Ground-state phase diagram of the Ising model on the edge-decorated honeycomb lattice

The infinite edge-decorated honeycomb lattice has sites (2,0), (0,2) of type A and (3,0), (1,1), (0,3) of type B, repeated with periods (2,2) and (−2,4), with metric R² = x² + xy + y². Each site has a spin σ = ±1, and H = Σ J σᵢσⱼ, counting each pair once, with couplings labelled by symmetry class.

class | R² | example | pairs per site
1 | 1 | (2,0) to (1,1), A–B | 6/5
2 | 3 | (3,0) to (1,1), B–B | 6/5
3 | 4 | (2,0) to (0,2), A–A | 3/5
5 | 9 | (3,0) to (0,3), B–B | 6/5

Bound the ground-state energy per site, E₀, for all real J₁, J₂, J₃ and J₅.

With spatial averages C = ⟨σᵢσⱼ⟩, the energy per site is E = (6/5)J₁C₁ + (6/5)J₂C₂ + (3/5)J₃C₃ + (6/5)J₅C₅. An inequality that holds in every state of a small cluster can be averaged over all the cluster's symmetry images. That makes it a linear constraint on these moments in any configuration, periodic or not. Below, a, b, c, … are the values on a cluster's sites, in order, and brackets give the classes of their pairs.

On the straight row a (2,0), b (1,1), c (0,2) [ab, bc in class 1; ac in 3], ⟨(a−b+c)²⟩ = 3 − 4C₁ + 2C₃ ≥ 1, as the sum is odd, so L₁ = 1 − 2C₁ + C₃ ≥ 0.
On the triangle a (2,0), b (3,0), c (1,1) [ab, ac in 1; bc in 2], (b+c−a)² ≥ 1 gives L₂ = 1 − 2C₁ + C₂ ≥ 0.
On (3,0), (1,1), (0,3) [ab, bc in 2; ac in 5], (a−b+c)² ≥ 1 gives L₃ = 1 − 2C₂ + C₅ ≥ 0.
On (1,−2), (−2,1), (1,1) [all pairs in class 5], (a+b+c)² ≥ 1 gives L₄ = 1 + 3C₅ ≥ 0.
On (2,−1), (3,0), (1,1) [all pairs in class 2], (a+b+c)² ≥ 1 gives L₅ = 1 + 3C₂ ≥ 0.
On the sites of L₁, (a+b+c)² ≥ 1 gives L₆ = 1 + 2C₁ + C₃ ≥ 0.
On the sites of L₂, (a+b+c)² ≥ 1 gives L₇ = 1 + 2C₁ + C₂ ≥ 0.
On a (0,2), b (0,3), c (3,0), d (2,0) [ab, cd in 1; da in 3; bc in 5], one of a = b, b ≠ c, c = d, d = a must fail. Their failure rates obey 2(1 − C₁)/2 + (1 + C₅)/2 + (1 − C₃)/2 ≥ 1, or L₈ = 2 − 2C₁ − C₃ + C₅ ≥ 0.
On a (2,0), b (0,2), c (0,3), d (3,0) [bc, da in 1; ab in 3; cd in 5], one of a = b, b ≠ c, c ≠ d, d ≠ a must fail. Their failure rates obey (1 − C₃)/2 + 2(1 + C₁)/2 + (1 + C₅)/2 ≥ 1, or L₉ = 2 + 2C₁ − C₃ + C₅ ≥ 0.
On (2,0), (3,0), (0,3) [ab in 1; ac in a further class 4, with R² = 7; bc in 5], (a−b+c)² ≥ 1 gives 1 − C₁ − C₅ + C₄ ≥ 0. On a (2,−1), b (2,0), c (3,0), d (1,1), e (0,2) [ab, bc, bd, de in 1; ac, ad, cd in 2; be in 3; ae, ce in 4], ⟨(a−b+c+d−e)²⟩ = 5 − 8C₁ + 6C₂ + 2C₃ − 4C₄ ≥ 1, so 2 − 4C₁ + 3C₂ + C₃ − 2C₄ ≥ 0. Adding these two with weights 2 and 1 cancels C₄ and leaves L₁₀ = 4 − 6C₁ + 3C₂ + C₃ − 2C₅ ≥ 0.
On (2,0), (3,0), (0,3) [ab in 1; ac in 4; bc in 5], (a+b−c)² ≥ 1 gives 1 + C₁ − C₅ − C₄ ≥ 0. On a (2,−1), b (2,0), c (3,0), d (1,1), e (0,2) [ab, bc, bd, de in 1; ac, ad, cd in 2; be in 3; ae, ce in 4], ⟨(a+b+c+d+e)²⟩ = 5 + 8C₁ + 6C₂ + 2C₃ + 4C₄ ≥ 1, so 2 + 4C₁ + 3C₂ + C₃ + 2C₄ ≥ 0. Adding these two with weights 2 and 1 cancels C₄ and leaves L₁₁ = 4 + 6C₁ + 3C₂ + C₃ − 2C₅ ≥ 0.

These, with the obvious 1 − C₃ ≥ 0 and 1 − C₅ ≥ 0, enclose a polytope with 18 vertices. As E is linear, its least value at a vertex bounds E₀ from below.

vertex | k with Lₖ = 0 | C₁ | C₂ | C₃ | C₅ | E
I | 1, 2, 3, 8, 10 | 1 | 1 | 1 | 1 | (6J₁ + 6J₂ + 3J₃ + 6J₅)/5
II | 2, 4, 5, 8 | 1/3 | −1/3 | 1 | −1/3 | (2J₁ − 2J₂ + 3J₃ − 2J₅)/5
III | 1, 3, 6 | 0 | 1 | −1 | 1 | (6J₂ − 3J₃ + 6J₅)/5
IV | 1, 4, 5, 6 | 0 | −1/3 | −1 | −1/3 | (−2J₂ − 3J₃ − 2J₅)/5
V | 4, 5, 7, 9 | −1/3 | −1/3 | 1 | −1/3 | (3J₃ − 2J₁ − 2J₂ − 2J₅)/5
VI | 3, 6, 7, 9, 11 | −1 | 1 | 1 | 1 | (6J₂ + 3J₃ + 6J₅ − 6J₁)/5
VII | 1, 2, 3, 4, 8 | 2/3 | 1/3 | 1/3 | −1/3 | (4J₁ + 2J₂ + J₃ − 2J₅)/5
VIII | 3, 4, 8 | 1/3 | 1/3 | 1 | −1/3 | (2J₁ + 2J₂ + 3J₃ − 2J₅)/5
IX | 1, 2, 5, 10 | 1/3 | −1/3 | −1/3 | 1/3 | (2J₁ − 2J₂ − J₃ + 2J₅)/5
X | 1, 2, 4, 5 | 1/3 | −1/3 | −1/3 | −1/3 | (2J₁ − 2J₂ − J₃ − 2J₅)/5
XI | 1, 3, 4, 6 | 0 | 1/3 | −1 | −1/3 | (2J₂ − 3J₃ − 2J₅)/5
XII | 3, 4, 9 | −1/3 | 1/3 | 1 | −1/3 | (2J₂ + 3J₃ − 2J₁ − 2J₅)/5
XIII | 5, 6, 7, 11 | −1/3 | −1/3 | −1/3 | 1/3 | (2J₅ − 2J₁ − 2J₂ − J₃)/5
XIV | 4, 5, 6, 7 | −1/3 | −1/3 | −1/3 | −1/3 | (−2J₁ − 2J₂ − J₃ − 2J₅)/5
XV | 3, 4, 6, 7, 9 | −2/3 | 1/3 | 1/3 | −1/3 | (2J₂ + J₃ − 4J₁ − 2J₅)/5
XVI | 2, 5, 10 | 1/3 | −1/3 | 1 | 1 | (2J₁ − 2J₂ + 3J₃ + 6J₅)/5
XVII | 1, 5, 6, 10, 11 | 0 | −1/3 | −1 | 1 | (6J₅ − 2J₂ − 3J₃)/5
XVIII | 5, 7, 11 | −1/3 | −1/3 | 1 | 1 | (3J₃ + 6J₅ − 2J₁ − 2J₂)/5

Periodic structures realize these:
I: σ = +1 everywhere.
II: σ = +1 only where x − y ≡ 0 mod 6 (5-site cell).
III: σ = −1 only where x − y ≡ 1 mod 3 (5-site cell).
IV: σ = −1 only where x − y ≡ 0, 4 mod 6 (5-site cell).
V: σ = −1 only where y ≡ 1 mod 2 (5-site cell).
VI: σ = +1 on type A and σ = −1 on type B.
VII: σ = +1 only where x − y ≡ 2, 3, 4 mod 12 (10-site cell).
VIII: σ = +1 only where x − y ≡ 1 mod 4 (10-site cell).
IX: σ = −1 only where x + y ≡ 0, 3 mod 4 (10-site cell).
X: σ = −1 only at (2,0), (1,1), (4,1), (0,2), (0,3), with periods (2,2), (6,−6) (10-site cell).
XI: σ = −1 only where x − y ≡ 0, 3, 4, 10 mod 12 (10-site cell).
XII: σ = +1 only where x − y ≡ 0, 3, 6 mod 12 (10-site cell).
XIII: σ = −1 only where 5x + y ≡ 0, 2, 3, 10 mod 12 (10-site cell).
XIV: σ = −1 only at (2,0), (3,0), (0,2), (1,4), (1,7), with periods (2,2), (6,−6) (10-site cell).
XV: σ = −1 only where x − y ≡ 2, 4, 9 mod 12 (10-site cell).
XVI: σ = −1 only at (1,1), (4,1), (1,4), with periods (6,0), (0,6) (15-site cell).
XVII: σ = +1 only at (2,0), (1,1), (4,1), (4,2), (0,4), (1,4), with periods (6,0), (0,6) (15-site cell).
XVIII: σ = +1 only at (3,0), (1,1), (4,1), (0,3), (3,3), (1,4), with periods (6,0), (0,6) (15-site cell).

As all 18 are realized, the bound is always exact. A realized vertex is a ground state wherever no adjacent vertex (in brackets) is lower, for example:
XVI: J₁ + 2J₂ ≥ 0 (I), J₅ ≤ 0 (II), J₃ + J₅ ≤ 0 (IX), J₁ + 3J₃ ≤ 0 (XVII), J₁ ≤ 0 (XVIII).
XVII: 3J₁ + 4J₂ + 3J₃ ≥ 0 (I), J₂ ≥ 0 (III), J₅ ≤ 0 (IV), 4J₂ + 3J₃ ≥ 3J₁ (VI), J₁ + J₃ ≥ 2J₅ (IX), J₃ ≥ J₁ + 2J₅ (XIII), J₁ + 3J₃ ≥ 0 (XVI), 3J₃ ≥ J₁ (XVIII).
XVIII: J₅ ≤ 0 (V), 2J₂ ≥ J₁ (VI), J₃ + J₅ ≤ 0 (XIII), J₁ ≥ 0 (XVI), J₁ ≥ 3J₃ (XVII).

The last table starts from the box in which each moment has its own range, and admits the Lₖ by cluster size. It counts the region's vertices and those that a structure realizes. The searches whose results were kept took 0.6 s.

inequalities | vertices | realized | relative volume
none | 16 | 2 | 7.59
up to 3 sites | 18 | 14 | 1.023
up to 4 sites | 18 | 16 | 1.016
up to 5 sites | 18 | 18 | 1.00